H₂⁺ at a bond length of 4 in a spheroidal cavity: finding a lower bound with a short, complete proof

An electron moves around two fixed nuclei on the z axis: A, of charge 1, at z = −2, and B, of charge 1, at z = 2. Its distances are a from A and b from B. A hard wall confines it to a + b ≤ 20. E is the ground-state energy. In atomic units, without the constant Coulomb energy between A and B,
  H = −∇²/2 + V, with V = −1/a − 1/b.
A large variational calculation gives a computed E, which guides the searches but is not used in the proofs. The task is to prove a lower bound without a basis set, and to find an upper bound.

Use the prolate spheroidal coordinates λ = (a + b)/4 and μ = (a − b)/4, and let p = λ² − μ², so that 1 ≤ λ ≤ 5, −1 ≤ μ ≤ 1 and V = −λ/p. The lowest state is unique and has no nodes, so it is a function of λ and μ that is even in μ. With Δ = ∇²,
  |∇λ|² = (λ² − 1)/(4p), |∇μ|² = (1 − μ²)/(4p), ∇λ·∇μ = 0, Δλ = λ/(2p), Δμ = −μ/(2p).

The local energy of φ = exp(−S) is
  W = Hφ/φ = V + ΔS/2 − |∇S|²/2.
For any state ψ of this form, integration by parts gives ⟨ψ|H − W|ψ⟩ = ∫|∇ψ − ψ∇φ/φ|²/2 ≥ 0, so E ≥ inf W (Barta's inequality). Here S must be finite inside the region. It may have cusps, but no kink across a surface, which would add a delta function to W. To be checked by hand, the proof must be short, so allow at most 30 terms in the numerator of W minus a constant, as one fraction in λ and μ. Limits are for ε → 0⁺. Proved bounds are rounded outwards.

A beam search adds simple terms to S one at a time, within that limit, with constants sized from the variational calculation. At each step it keeps up to three forms of S, judged by their gap to the computed E and the length of the numerator, and in all it tries about 80. The steps below retrace the start of the winning form, and show in hindsight that all but the last fall short of the final bound. Each new term is compared with others that are picked afterwards, from those that do clearly worse, or from the best few of those that are too long for the search.

Start with S = αλ + β ln(5 − λ), for which
  W = (α − 4)λ/(4p) − βλ/(4p(5 − λ)) − β(λ² − 1)/(8p(5 − λ)²) − (α − β/(5 − λ))²(λ² − 1)/(8p).
A search over simple configurations finds a few that bound inf W from above.
  At λ = 1 + ε, μ = 1 (at B), εW tends to C₁ = α/8 − β/32 − 1/2, which must not be negative.
  At λ = 4.8, μ = 0 (in the midplane), W is W₁ = −551α²/4608 + 2755αβ/2304 − 13775β²/4608 + 5α/96 − 14975β/4608 − 5/24.
So inf W ≤ W₁ + 725C₁/144 = −551α²/4608 + 2755αβ/2304 − 13775β²/4608 + 785α/1152 − 3925β/1152 − 785/288, which is concave. Whatever the coefficients, that is at most −1.75.

Some candidates for a term γf, with all the coefficients optimized (computed):
  f | terms in the numerator | best γ | inf W
  1/λ² | 14 | no gain (meaning under about 1% of what is left to gain)
  ln(3 + μ) + ln(3 − μ) | 18 | 8.0 | −0.87
  λμ² | 15 | −1.2 | −1.11
  μ² | 11 | −0.97 | −0.85
Another candidate within the limit, ln(1 + μ²), does better at this step. But the winning form has f = μ², for which Δf = (1 − 3μ²)/(2p), so that S = αλ + β ln(5 − λ) + γμ².
The winning form has two more terms, ln(1 + μ²) and ln(λ), which raise inf W to about −0.7982 (computed). But no short proof is found beyond this step, so stop here.
This step's optimum has α ≈ 2.30, β ≈ −0.178 and γ ≈ −0.974. To leave room to round the coefficients, aim for E ≥ −0.86. No short proof of that is found, so settle for E ≥ −0.88. The best bound proved along the way is E ≥ −0.86, with S = 7λ/3 − μ², but its proof is not short enough to check by hand.

Round the coefficients to fractions one at a time, optimizing the rest again. Repeat with larger denominators, and keep the shortest proof found. With S = 7λ/3 − μ²,
  p(V + 0.88) = 22λ²/25 − λ − 22μ²/25
  pΔS/2 = 7λ/12 + 3μ²/4 − 1/4
  p|∇S|²/2 = 49(λ² − 1)/72 + μ²(1 − μ²)/2
The variables separate, as p(W + 0.88) = F + G with
  F = 49/72 − 5λ/12 + 359λ²/1800
  G = −1/4 − 63μ²/100 + μ⁴/2
Numerically, F is lowest near λ = 1.04, at 0.463, and G near μ = 0.79, at −0.448. As p > 0, it is enough to prove F ≥ 0.46 and G ≥ −0.46.
Clearing the denominators of F,
  N = 1800(F − 0.46) = 397 − 750λ + 359λ²
Put λ = 5 − 4v, with 0 ≤ v ≤ 1. Then
  N = 5622 − 11360v + 5744v² = 16(19 − 20v)²/5 + 4464(1 − v)² + 14/5
Clearing the denominators of G,
  M = 100(0.46 + G) = 21 − 63μ² + 50μ⁴
Using the symmetry, take 0 ≤ μ ≤ 1. Then
  M = 21 − 63μ² + 50μ⁴
    Its terms come closest to cancelling near μ² = 0.65, so try simple squares, including some that are small there, and choose among them by linear programming:
    = 21(2 − 3μ²)²/4 + 11μ⁴/4
In the final forms, every term is a product of squares and of factors that are nonnegative in the allowed ranges, so W ≥ −0.88 everywhere, and E ≥ −0.88.

For an upper bound, try ψ = P, with P equal to (5 − λ) times a polynomial. With the parameters optimized (computed), a constant polynomial gives −0.4175. Add up to three more terms, one at a time, for as long as each closes at least 5% of the gap to the computed E and leaves the working short.
For the first of them, seven candidates are tried. The best, and a few of those that do clearly worse, would give:
  λ²μ²: −0.4395
  λ: −0.5787
  μ²: −0.4229
  λ²: −0.5296
  λ³: −0.4945
Keep λ.
The other six are tried for the next term, and are listed in the same way:
  λ²μ²: −0.5823
  μ⁴: −0.5861
  μ²: −0.5871
  λ³: −0.6586
  λ²: −0.6759
Keep λ².
The other five are tried for the next term, and are listed in the same way:
  μ⁴: −0.6849
  λμ²: −0.6784
  λ³: −0.7151
Keep λ³.

Take S = 0 and P = (5 − λ)(84 − 73λ + 21λ² − 2λ³). By the variational principle E ≤ ⟨WP² + |∇P|²/2⟩/⟨P²⟩, where ⟨X⟩ is the mean of X over the allowed region. Here
  W = V + ΔS/2 − |∇S|²/2 = −λ/p
  P² = 176400 − 377160λ + 351121λ² − 185884λ³ + 61202λ⁴ − 12832λ⁵ + 1673λ⁶ − 124λ⁷ + 4λ⁸
  |∇P|²/2 = −(201601 − 319688λ + 8649λ² + 246288λ³ − 195905λ⁴ + 71912λ⁵ − 14281λ⁶ + 1488λ⁷ − 64λ⁸)/(8p)
The volume element is proportional to λ² − μ², with μ from 0 to 1 and λ from 1 to 5. Every integrand is then a polynomial.
With the exact means, ⟨P²⟩ ≈ 141.736 and ⟨WP² + |∇P|²/2⟩ ≈ −101.065, which proves E ≤ −0.7130.

Together, −0.88 ≤ E ≤ −0.7130, a window of 0.167.